Quantum Max Cut on a graph with 6 vertices and 9 edges, with weights

On 6 qubits, hᵢⱼ = (1 − SWAPᵢⱼ)/2 projects on a singlet. Bound the top eigenvalue λ of Σ w hᵢⱼ over the 9 edges:
w = 2 on 2–3, 2–4, 2–5, 2–6, 3–4, 3–6, 4–5, 5–6
w = 1 on 1–2

Bounds are rounded outwards (lower ones down, upper ones up). Percentages come from the printed bounds, and the share of λ that the matching achieves is rounded down.

Any state's score bounds λ from below. A maximum cut, {1,4,6} | {2,3,5}, misses 2–3, 2–5, and scores 13/2 as a product state. Singlets on the matching 1–2, 3–6, 4–5 leave 1/4 on the other edges, and score 5 + 12/4 = 8.

From above, a star of d edges has Σh ≤ (d+1)/2, so the positive parts of 2⟨h⟩ − 1 form a fractional matching. Its dual, yᵢ + yⱼ ≥ w with y = 1 on {2…6} (0 elsewhere), gives λ ≤ (17 + 5)/2 = 11.

Squares of Hermitian operators are nonnegative, and expand by h² = h and {hᵢⱼ, hᵢₖ} = (hᵢⱼ + hᵢₖ − hⱼₖ)/2. Images are under the 8 symmetries generated by (4 6) and (3 4)(5 6).
  (5 − 2(h₁₂ + h₂₃ + h₂₄ + h₂₅ + h₂₆))² = 25 − 8(h₁₂ + h₂₃ + h₂₄ + h₂₅ + h₂₆) − 2(h₁₃ + h₁₄ + h₁₅ + h₁₆ + h₃₄ + h₃₅ + h₃₆ + h₄₅ + h₄₆ + h₅₆), weight 11
  (5 − 2h₂₃ − 3(h₃₄ + h₃₆))² = 25 − 10h₂₃ − 13.5(h₃₄ + h₃₆) − 3(h₂₄ + h₂₆) − 4.5h₄₆, weight 6, 4 images
The weighted sum is ≥ 0, with constant 11×25 + 4×6×25 = 875. Dropping non-edges, each coefficient of −h should reach 92w:
  1–2: 11×8 = 88, short by 4
  2–3, 2–4, 2–5, 2–6: 11×8 + 6×10 + 2×6×3 = 184
  3–4, 3–6, 4–5, 5–6: 11×2 + 2×6×13.5 = 184
Since h ≤ 1, λ ≤ (875 + 4)/92 < 9.5544.

Diagonalization certifies 8.99999 ≤ λ ≤ 9.00001. Measured from the lower end, the stars are 22% off and these squares 6.2%. At level k of a hierarchy, a semidefinite program finds the best sum of squares of degree-k polynomials in Paulis or swaps:
  Pauli level 1 (5 moments): λ ≤ 11.7501, 31% off
  swap level 1 (15 moments): λ ≤ 9.0992, 1.1% off
  Pauli level 2 (15 moments): λ ≤ 9.0141, 0.16% off
  swap level 2 (19 moments, 0.1 s): λ ≤ 9.00001, <0.001% off

Uncertified ⟨h⟩ at swap level 1 (in brackets, the top eigenstate), for one edge of each symmetry class: 0.87 (1.00) on 1–2, 0.30 (0.25) on 2–3, 0.72 (0.75) on 3–4. The relaxation puts 4.114 on the 10 pairs within {2…6}, where a total spin ≥ 1/2 allows (5 − 1)(5 + 3)/8 = 4. That constraint alone gives 9.00001, closing over 99% of the gap.

Total spin 3 scores 0. For each lower total spin S, the top eigenvalue, and its bound from swap level 1 with ⟨hS²⟩ = S(S+1)⟨h⟩ imposed:
  S = 2, irrep [5,1], dimension 6 − 1 = 5: x/2 ≈ 5.449, where x² − 12x + 12 = 0; bound 5.450
  S = 1, irrep [4,2], dimension 15 − 6 = 9: x/2 ≈ 8.414, where x² − 28x + 188 = 0; bound 8.415
  S = 0, irrep [3,3], dimension 20 − 15 = 5: 9; bound 9.001
Only S = 0 has a bound reaching λ.

By the printed squares alone, the matching achieves 8/9.5544 ≥ 83.7% of λ.